A lower bound worked in full for HSiPH with its H1–Si–P–H2 dihedral at 150°, (3e, 3o)

The model geometry is planar Cs, with these bond lengths in Å: Si–P 2.07; Si–H1 1.51; P–H2 1.43. Angles: H1–Si–P 118°, H2–P–Si 95°. Dihedral: H1–Si–P–H2 180°. From there the two halves turn rigidly about Si–P, until the dihedral H1–Si–P–H2 is 150°. H is the Coulomb Hamiltonian of 3 electrons in the 3 natural orbitals of a doublet CASSCF/cc-pVDZ solution, with 14 inner orbitals kept full.

Orbitals (main atomic weights):
1: π(Si–P); P 3p 53%, Si 3p 38%
2: on Si; Si 3p 63%, Si 3s 20%
3: π*(Si–P); Si 3p 56%, P 3p 41%

With E_pq = Σ_σ a†_pσ a_qσ, and leaving out the constant energy of the nuclei and inner orbitals, H = Σ h_pq E_pq + ½ Σ (pq|rs)(E_pq E_rs − δ_qr E_ps). The integrals below, rounded to whole millihartrees (mEh), define this finite model, whose lower bounds say nothing about the continuum. Those not related to them by permutation symmetry are zero.
h₁₁ = −917, h₂₂ = −861, h₃₃ = −743, h₁₂ = 24, h₁₃ = −25, h₂₃ = 14
(11|11) = 330, (22|22) = 376, (33|33) = 323, (11|22) = 267, (11|33) = 316, (22|33) = 281
(12|12) = 24, (13|13) = 90, (23|23) = 24
(11|12) = 7, (11|13) = −9, (11|23) = −19, (12|13) = −30, (12|22) = −33, (12|33) = 2, (13|22) = 40, (13|23) = 10, (13|33) = 8, (22|23) = 20, (23|33) = −11

Enclose its lowest doublet energy E by a trial state and a certificate short enough to check.

Energy bounds are rounded outwards (lower ones down, upper ones up), and floors on eigenvalues and the certificate's constant are rounded down. Gaps come from the printed energies.

The determinant Φ with occupations |210⟩ has E₀ = 2h₁₁ + h₂₂ + (11|11) + 2(11|22) − (12|12) = −1855. These orthogonal functions have its spin:
E₃₁²Φ/2, with coupling to Φ (13|13) = 90, lies −2h₁₁ + 2h₃₃ − (11|11) + (33|33) − 2(11|22) + 2(22|33) + (12|12) − (23|23) = 369 above it
E₂₁E₃₁Φ, with coupling to Φ (12|13) = −30, lies −2h₁₁ + h₂₂ + h₃₃ − (11|11) + (22|22) − 2(11|22) + 2(22|33) + (12|12) − (23|23) = 304 above it
E₃₁E₃₂Φ, with coupling to Φ (13|23) = 10
On Φ and these, H − E₀ has the lower triangle [0; 90, 369; −30, 23, 304; 10, −18, 0, 317]. The coefficients 1, −0.24, 0.11, −0.04 give E ≤ −1855 − 26.72/1.0713 ≤ −1879.94. Full CI, which is numerically exact, gives E ≤ −1880.078, so the correlation energy E₀ − E is 25.078 mEh.

On 3 electrons, H is a sum over pairs of K = (h + h′)/2 + v, where h and h′ act on the pair's two electrons and v is their repulsion. A doublet has on average 1.5 singlet and 1.5 triplet pairs. Each costs at least K's lowest eigenvalue for its spin (the D condition). The normalized pair 11 has 2×(−917)/2 + 330 = −587.0, and 12 has (−917 − 861)/2 + 267 ± 24. Here are K's blocks, as rounded lower triangles, each with a floor on its eigenvalues that was proved by exact elimination.
Singlet 11, 12, 13, 22, 23, 33: [−587.0; 26.9, −598.0; −30.4, −42.0, −424.0; 24.0, −29.7, 0, −485.0; −42.4, 27.5, 24.0, 38.2, −497.0; 90.0, 14.1, −6.4, 24.0, −5.7, −420.0] ≥ −659.9
Triplet 12, 13, 23: [−646.0; 18.0, −604.0; −27.5, 4.0, −545.0] ≥ −659.2
So E ≥ −1.5×659.9 − 1.5×659.2 ≥ −1978.7, a gap of 393% of the correlation energy.

Holes give the Q condition. The full shell has the Fock elements F₁₁ = −917 + 330 + 2×267 − 24 + 2×316 − 90 = 465, F₂₂ = −861 + 376 + 2×267 − 24 + 2×281 − 24 = 563, F₃₃ = −743 + 323 + 2×316 − 90 + 2×281 − 24 = 660, F₁₂ = −8, F₁₃ = 54 and F₂₃ = 15, and the energy tr(h + F) = −833. Its 3 holes have −F for h and the same repulsion, and form 1.5 singlet and 1.5 triplet pairs.
Singlet 11, 12, 13, 22, 23, 33: [−135.0; 15.6, −223.0; −50.9, −56.5, −156.5; 24.0, −41.0, 0, −187.0; −42.4, 13.0, 16.0, 17.7, −306.5; 90.0, 14.1, −26.9, 24.0, −26.2, −337.0] ≥ −376.2
Triplet 12, 13, 23: [−271.0; 3.5, −336.5; −13.0, −4.0, −354.5] ≥ −357.1
So E ≥ −833 − 1.5×376.2 − 1.5×357.1 ≥ −1933.0, a gap of 211%.

Subtracting squares first does better. Let γ_pq = ⟨E_pq⟩ and Γ_pq,rs = Σ_στ ⟨a†_pσ a†_qτ a_sτ a_rσ⟩ = Γ_qp,sr = Γ_rs,pq in a real state, so that ⟨H⟩ = Σ h_pq γ_pq + ½ Σ (pr|qs) Γ_pq,rs. ‖B‖² is ⟨B†B⟩ summed over any spin components, P†_pq = a†_p↑a†_q↓ + a†_q↑a†_p↓ (one term if p = q), and σ_pq = a†_p σ a_q with Pauli's matrices.
s₁ = ‖P†₁₁ − 0.94P†₁₃ + 0.69P†₁₂ + 0.3P†₃₃‖² = 3.8094 − 2.3597γ₁₁ − 0.4761γ₂₂ − 0.9736γ₃₃ − 1.38γ₁₂ + 2.444γ₁₃ + 1.2972γ₂₃ + 0.5Γ₁₁,₁₁ + 0.4761Γ₁₂,₁₂ + 0.4761Γ₁₂,₂₁ + 0.8836Γ₁₃,₁₃ + 0.8836Γ₁₃,₃₁ + 0.045Γ₃₃,₃₃ + 1.38Γ₁₁,₁₂ − 1.88Γ₁₁,₁₃ + 0.3Γ₁₁,₃₃ − 1.2972Γ₁₂,₁₃ − 1.2972Γ₁₂,₃₁ + 0.414Γ₁₂,₃₃ − 0.564Γ₁₃,₃₃
s₂ = ‖P†₁₁ + 0.25P†₃₃ + 0.1P†₂₂ − 0.1P†₂₃‖² = 1.0925 − γ₁₁ − 0.02γ₂₂ − 0.0725γ₃₃ + 0.07γ₂₃ + 0.5Γ₁₁,₁₁ + 0.005Γ₂₂,₂₂ + 0.01Γ₂₃,₂₃ + 0.01Γ₂₃,₃₂ + 0.03125Γ₃₃,₃₃ + 0.1Γ₁₁,₂₂ − 0.2Γ₁₁,₂₃ + 0.25Γ₁₁,₃₃ − 0.02Γ₂₂,₂₃ + 0.025Γ₂₂,₃₃ − 0.05Γ₂₃,₃₃
s₃ = ‖σ₁₃ − 0.36σ₁₁ − 0.25σ₃₁ + 0.08σ₂₁‖² = 0.5955γ₁₁ + 3γ₃₃ − 2.16γ₁₃ − 0.3888Γ₁₁,₁₁ − 0.0128Γ₁₂,₁₂ − 0.0064Γ₁₂,₂₁ − 2.125Γ₁₃,₁₃ − 1.0625Γ₁₃,₃₁ + 0.1728Γ₁₁,₁₂ + 1.62Γ₁₁,₁₃ − 0.48Γ₁₁,₂₃ + 1.5Γ₁₁,₃₃ + 0.08Γ₁₂,₁₃ + 0.04Γ₁₂,₃₁
s₄ = ‖σ₁₁ + 0.33σ₁₃ + 0.08σ₂₁ − 0.08σ₃₁‖² = 3.0384γ₁₁ + 0.3267γ₃₃ + 1.98γ₁₃ − 3Γ₁₁,₁₁ − 0.0128Γ₁₂,₁₂ − 0.0064Γ₁₂,₂₁ − 0.2306Γ₁₃,₁₃ − 0.1153Γ₁₃,₃₁ − 0.48Γ₁₁,₁₂ − 1.5Γ₁₁,₁₃ − 0.1584Γ₁₁,₂₃ + 0.1584Γ₁₁,₃₃ + 0.0256Γ₁₂,₁₃ + 0.0128Γ₁₂,₃₁
s₅ = ‖P†₂₂ − 0.42P†₁₂ + 0.38P†₁₃‖² = 1.6416 − 0.3208γ₁₁ − 1.1764γ₂₂ − 0.1444γ₃₃ + 0.84γ₁₂ + 0.3192γ₂₃ + 0.1764Γ₁₂,₁₂ + 0.1764Γ₁₂,₂₁ + 0.1444Γ₁₃,₁₃ + 0.1444Γ₁₃,₃₁ + 0.5Γ₂₂,₂₂ − 0.3192Γ₁₂,₁₃ − 0.84Γ₁₂,₂₂ − 0.3192Γ₁₂,₃₁ + 0.76Γ₁₃,₂₂

In ⟨H⟩ − 31s₁ − 210.6s₂ − 0.5s₃ − 17.8s₄ − 55.7s₅, these coefficients change:
constant: −3.8094×31 − 1.0925×210.6 − 1.6416×55.7 ≥ −439.61
γ₁₁: −917 + 2.3597×31 + 210.6 − 0.5955×0.5 − 3.0384×17.8 + 0.3208×55.7 ≈ −669.76
γ₂₂: −861 + 0.4761×31 + 0.02×210.6 + 1.1764×55.7 ≈ −776.5
γ₃₃: −743 + 0.9736×31 + 0.0725×210.6 − 3×0.5 − 0.3267×17.8 + 0.1444×55.7 ≈ −696.82
γ₁₂: 48 + 1.38×31 − 0.84×55.7 ≈ 43.99
γ₁₃: −50 − 2.444×31 + 2.16×0.5 − 1.98×17.8 ≈ −159.93
γ₂₃: 28 − 1.2972×31 − 0.07×210.6 − 0.3192×55.7 ≈ −44.73
Γ₁₁,₁₁: 165 − 0.5×31 − 0.5×210.6 + 0.3888×0.5 + 3×17.8 ≈ 97.79
Γ₁₂,₁₂: 267 − 0.4761×31 + 0.0128×0.5 + 0.0128×17.8 − 0.1764×55.7 ≈ 242.65
Γ₁₂,₂₁: 24 − 0.4761×31 + 0.0064×0.5 + 0.0064×17.8 − 0.1764×55.7 ≈ −0.47
Γ₁₃,₁₃: 316 − 0.8836×31 + 2.125×0.5 + 0.2306×17.8 − 0.1444×55.7 ≈ 285.73
Γ₁₃,₃₁: 90 − 0.8836×31 + 1.0625×0.5 + 0.1153×17.8 − 0.1444×55.7 ≈ 57.15
Γ₂₂,₂₂: 188 − 0.005×210.6 − 0.5×55.7 ≈ 159.1
Γ₂₃,₂₃: 281 − 0.01×210.6 ≈ 278.89
Γ₂₃,₃₂: 24 − 0.01×210.6 ≈ 21.89
Γ₃₃,₃₃: 161.5 − 0.045×31 − 0.03125×210.6 ≈ 153.52
Γ₁₁,₁₂: 14 − 1.38×31 − 0.1728×0.5 + 0.48×17.8 ≈ −20.32
Γ₁₁,₁₃: −18 + 1.88×31 − 1.62×0.5 + 1.5×17.8 = 66.17
Γ₁₁,₂₂: 24 − 0.1×210.6 = 2.94
Γ₁₁,₂₃: −60 + 0.2×210.6 + 0.48×0.5 + 0.1584×17.8 ≈ −14.82
Γ₁₁,₃₃: 90 − 0.3×31 − 0.25×210.6 − 1.5×0.5 − 0.1584×17.8 ≈ 24.48
Γ₁₂,₁₃: −38 + 1.2972×31 − 0.08×0.5 − 0.0256×17.8 + 0.3192×55.7 ≈ 19.5
Γ₁₂,₂₂: −66 + 0.84×55.7 ≈ −19.21
Γ₁₂,₃₁: −60 + 1.2972×31 − 0.04×0.5 − 0.0128×17.8 + 0.3192×55.7 ≈ −2.26
Γ₁₂,₃₃: 20 − 0.414×31 ≈ 7.17
Γ₁₃,₂₂: −0.76×55.7 ≈ −42.33
Γ₁₃,₃₃: 16 + 0.564×31 ≈ 33.48
Γ₂₂,₂₃: 40 + 0.02×210.6 ≈ 44.21
Γ₂₂,₃₃: 24 − 0.025×210.6 ≈ 18.74
Γ₂₃,₃₃: −22 + 0.05×210.6 = −11.47
Sharing each, unrounded, among its equal moments gives new integrals, and a new K.
Singlet 11, 12, 13, 22, 23, 33: [−474.17; 1.18, −480.95; −9.75, −2.56, −340.41; 2.94, 1.97, −29.93, −458.31; −10.48, 0.02, 23.00, 15.45, −435.87; 24.48, 5.07, −32.87, 18.74, −23.93, −389.77] ≥ −481.30
Triplet 12, 13, 23: [−480.02; −0.31, −454.71; −0.02, 3.00, −479.66] ≥ −480.04
So E ≥ −439.61 − 1.5×481.30 − 1.5×480.04 = −1881.62, a gap of 6.1%, and with the short trial state −1881.62 ≤ E ≤ −1879.94.

What each square buys, with the weights optimized afresh each time:
square | E ≥ with those up to it | E ≥ with all but it
s₁ | −1915.7 | −1911.9
s₂ | −1899.1 | −1904.7
s₃ | −1891.7 | −1881.6
s₄ | −1891.5 | −1891.7
s₅ | −1881.5 | −1891.5

A semidefinite program over all squares of aa, a†a† and a†a (DQG) certifies −1880.602 (a gap of 2.1%, in 0.03 s). Adding T1 and T2′, the sums of two squares of cubic operators whose three-electron terms cancel, gives −1880.079 (exact but for rounding).